The low levels of an electron and 7 charges in a centred stretched octahedron

Centre 1 (charge 8) is at (0,0,0); centres 2–5 (charge −0.5) are at height z = 0, 2.5 from the z axis, at azimuths 0°, 90°, 180° and 270°; centre 6 (charge −0.5) is at (0,0,3.125); centre 7 (charge −0.5) is at (0,0,−3.125). They are held fixed. An electron in ℝ³, at distances r₁, …, r₇ from them, has H = −½Δ − 8/r₁ + 0.5/r₂ + … + 0.5/r₇ in atomic units. Which levels lie below −1.62, and in what order?

Bounds are rounded outwards (lower ones down, upper ones up). Gaps come from the printed bounds.

The point group D₄h makes the sites within {2–5} and {6,7} equivalent. Its 10 symmetry sectors are named here by a function that belongs to each, about the centroid, (s) being the invariant one and φ the azimuth; (x,y) and (xz) are 2-fold. The second level of (s) is called 2(s). One s orbital on each of the 7 sites spans 3×(s), (x,y), (z) and (x²−y²), and the 21 p orbitals span 2×(s), 4×(x,y), 3×(z), (xy), 2×(xz), (x²−y²), (z(x²−y²)) and (sin 4φ).

Charge 8 alone has shells at −32, −8 and −32/9, and the others add 1.12 at its site. First-order perturbation theory within each shell is uncertified, and its states, described in brackets, needn't resemble the true ones. Matched to each sector's levels by rank, it puts 1(s) (1s) near −30.88, 1(z) (2p) near −6.886, 2(s) (2s) near −6.880, 1(x,y) (2p) near −6.877, 2(z) (3p) near −2.471, 3(s) (mostly 3s) near −2.467, 1(xz) (3d) near −2.457, 1(xy) (3d) near −2.441, 2(x,y) (3p) near −2.425, 4(s) (mostly 3d) near −2.412 and 1(x²−y²) (3d) near −2.395.

By Birman–Schwinger, the levels below −(1.8)²/2 are as many as the eigenvalues above 1.8 of Σ ZᵢPᵢₙ/n, where Zᵢ is site i's charge and Pᵢₙ projects on its shell n of Sturmians (hydrogen orbitals with exponent 1.8) in the inner product of −½Δ + 1.62. Past shell N, 0 ≤ 1/n ≤ 1/(N+1). The count is largest with 1/(N+1) for the charge 8 and 0 for the negative ones, and smallest the other way round. The larger count is finite once 8/(N+1) < 1.8, from N = 4 on. Interval arithmetic gives these numbers of levels in each sector, and of states in all:
N | (s) | (x,y) | (z) | (xy) | (xz) | (x²−y²) | others | states | time
2 | ≥2 | ≥1 | ≥1 | ≥0 | ≥0 | ≥0 | ≥0 | ≥5 | 10 ms
3 | ≥3 | ≥1 | ≥2 | ≥1 | ≥1 | ≥0 | ≥0 | ≥10 | 20 ms
4 | 4 | 2–3 | 2–3 | 1 | 1 | 1 | 0–2 | 14–19 | 50 ms
6 | 4 | 2 | 2 | 1 | 1 | 1 | 0 | 14 | 90 ms
So exactly 14 states, not counting spin, lie below −1.62.

Moving the exponent from 1.8 until a count changes encloses each level E.
level | N=4 (0.2 s) | N=8 (0.6 s) | N=12 (4.6 s) | functions | last gap/(−E)
1(s) | [−32.1, −27.3] | [−32.0, −29.3] | [−31.8, −30.1] | 395 | 6%
2(s) | [−7.93, −5.71] | [−7.12, −6.38] | [−7.06, −6.58] | 395 | 7%
3(s) | [−3.38, −1.96] | [−2.80, −2.34] | [−2.57, −2.41] | 395 | 7%
4(s) | [−3.04, −1.82] | [−2.62, −2.16] | [−2.51, −2.27] | 395 | 11%
1(x,y) | [−7.97, −5.75] | [−7.56, −6.56] | [−7.17, −6.76] | 616 | 6%
2(x,y) | [−3.12, −1.83] | [−2.66, −2.19] | [−2.61, −2.31] | 616 | 13%
1(z) | [−8.00, −5.77] | [−7.57, −6.57] | [−7.17, −6.77] | 341 | 6%
2(z) | [−3.11, −1.87] | [−2.71, −2.24] | [−2.65, −2.36] | 341 | 12%
1(xy) | [−3.30, −1.97] | [−2.80, −2.34] | [−2.56, −2.41] | 284 | 6%
1(xz) | [−3.36, −2.00] | [−2.81, −2.36] | [−2.57, −2.43] | 517 | 6%
1(x²−y²) | [−3.32, −1.89] | [−2.78, −2.29] | [−2.52, −2.36] | 326 | 7%
Of 47 pairs of levels in different sectors, these columns order 24, 24 and 24. N = 12 proves 1(s) < (1(x,y), 1(z), 2(s), not fully ordered) < (2(z), 2(x,y), 3(s), 1(xz), 1(xy), 1(x²−y²), 4(s), not fully ordered).

The counts are also what Lehmann's method needs. If (H−λ)(H+1.62) is negative on the span of m independent trial functions of a sector, the top m of its counted levels lie above λ. With Ritz's upper bounds, even-tempered s, p, d and f Gaussians of that symmetry give
1(s) in [−30.8814, −30.8799], 2(s) in [−6.8814, −6.8799], 3(s) in [−2.4732, −2.4685] and 4(s) in [−2.4210, −2.4162] (180 functions, 21 s);
1(x,y) in [−6.87774, −6.87701] and 2(x,y) in [−2.4330, −2.4303] (162 functions, 68 s);
1(z) in [−6.88653, −6.88578] and 2(z) in [−2.4752, −2.4722] (113 functions, 24 s);
1(xy) in [−2.4466, −2.4415] (54 functions, 14 s);
1(xz) in [−2.4627, −2.4578] (86 functions, 24 s);
1(x²−y²) in [−2.4027, −2.3981] (97 functions, 11 s).
Taking the better of each pair of bounds, 1(s) < 1(z) < 2(s) < 1(x,y) < (2(z), 3(s), overlapping) < 1(xz) < 1(xy) < 2(x,y) < 4(s) < 1(x²−y²).

The first excitation, to 1(z), costs between 23.9 and 24.0. Among the pairs of levels in different sectors that the first-order estimate orders, these bounds confirm 46 and reverse none.

With all lengths times 1.5, N = 12 gives 1(s) in [−32.0, −30.1], 1(z) in [−7.72, −7.02], 2(s) in [−7.41, −6.90], 1(x,y) in [−7.72, −7.02], 2(z) in [−2.98, −2.65], 3(s) in [−3.04, −2.74], 1(xz) in [−3.04, −2.74], 1(xy) in [−3.03, −2.74], 2(x,y) in [−2.96, −2.64], 4(s) in [−2.92, −2.62] and 1(x²−y²) in [−3.03, −2.73]. These enclosures don't show that any pair changes order.